Frustrating spins 1/2 on a pair of 5-rings joined by one bond

All 10 sites have spin s = 1/2. H = Σ J Sᵢ·Sⱼ over 11 bonds:
J = 1 on 1–5, 1–6, 2–3, 3–4, 4–5, 6–7, 6–10, 7–8, 8–9
J = x on 1–2, 9–10
As x rises from 0, bound the first point x* at which the ground state's total spin changes.

Bounds are rounded outwards (lower ones down, upper ones up), and the intercepts and slopes of the states' lines are rounded up. Percentages come from the printed bounds.

Write H = A + xB. For x ≤ 0, Lieb–Mattis applies to the sublattices {1,2,4,7,9,10} and {3,5,6,8}, of spins 6×1/2 = 3 and 4×1/2 = 2, so S = 1. Let E be the lowest energy with S = 1, and F that of the other 5 sectors. Certified diagonalization (<0.1 s) gives, at x = 0:
S | multiplets | energy ≥ | slope ⟨B⟩ ≤
0 | 42 | −3.849 | 0.153
1 | 90 | −4.028 | 0.276
2 | 75 | −3.071 | 0.328
3 | 35 | −1.701 | 0.443
4 | 9 | 0.063 | 0.413
The one sector left out has energy ≥ 2.249.

Split B into solvable pieces:
  S₁·S₂ ≥ −(1/2)×(1/2 + 1) = −0.75
  S₉·S₁₀ ≥ −(1/2)×(1/2 + 1) = −0.75
So B ≥ −0.75 − 0.75 = −1.5. By Weyl, F ≥ −3.849 − 1.5x while E's state at x = 0 gives E ≤ −4.027 + 0.276x, so x* ≥ 0.178/1.776 ≥ 0.100.

E and F are concave, so they lie above their chords and below their states' lines ⟨A⟩ + x⟨B⟩. The spin holds while one of E's lines is under F's chords, and has changed once one of F's lines is under E's chords. A coarse scan first finds the spin changed at x = 1, so start there.
x = 1: E ≥ −3.942 with line −2.878 − 1.063x, and F ≥ −4.26 (S = 0) with line −3.418 − 0.841x.
  −4.027 + 0.276x minus F's chord is −0.178 at 0 and 0.509 at 1, so x* ≥ 1×0.178/0.687 ≥ 0.25.
  −3.418 − 0.841x minus E's chord is 0.61 at 0 and −0.317 at 1, so x* ≤ 1×0.61/0.927 ≤ 0.66.
x = 0.5: E ≥ −3.923 with line −3.987 + 0.13x, and F ≥ −3.909 (S = 0) with line −3.65 − 0.516x.
  [0, 0.5] is safe: at worst, at 0.5, −3.922 < −3.909.
  −3.987 + 0.13x minus F's chord is −0.013 at 0.5 and 0.403 at 1, so x* ≥ 0.5 + 0.5×0.013/0.416 ≥ 0.515.
  −3.65 − 0.516x minus E's chord is 0.015 at 0.5 and −0.224 at 1, so x* ≤ 0.5 + 0.5×0.015/0.239 ≤ 0.532.
x = 0.54: E ≥ −3.9175 with line −3.9779 + 0.1122x, and F ≥ −3.9299 (S = 0) with line −3.6263 − 0.562x.
  −3.9779 + 0.1122x minus F's chord is −0.0128 at 0.5 and 0.012588 at 0.54, so x* ≥ 0.5 + 0.04×0.0128/0.025388 ≥ 0.5201.
  −3.6263 − 0.562x minus E's chord is 0.0157 at 0.5 and −0.01228 at 0.54, so x* ≤ 0.5 + 0.04×0.0157/0.02798 ≤ 0.5225.
x = 0.521: E ≥ −3.9197 with line −3.9824 + 0.1206x, and F ≥ −3.9195 (S = 0) with line −3.6373 − 0.5414x.
  [0.5, 0.521] is safe: at worst, at 0.521, −3.91956 < −3.91950.
  −3.9824 + 0.1206x minus F's chord is −0.0000674 at 0.521 and 0.012624 at 0.54, so x* ≥ 0.521 + 0.019×0.0000674/0.0126914 ≥ 0.5211.
  −3.6373 − 0.5414x minus E's chord is 0.0003306 at 0.521 and −0.012156 at 0.54, so x* ≤ 0.521 + 0.019×0.0003306/0.0124866 ≤ 0.5216.

So 0.5211 ≤ x* ≤ 0.5216. The width is 0.096% of the lower end, and Weyl's bound reached 19% of that end. To first order in x, S = 0 would cross at (−3.849 + 4.028)/(0.276 − 0.153) ≈ 1.46. Classical spins start to cant near 0.250. Further diagonalization finds a ground state with S = 0 at x = 0.523, 1, 1.5, 2, 3, 5 and 10.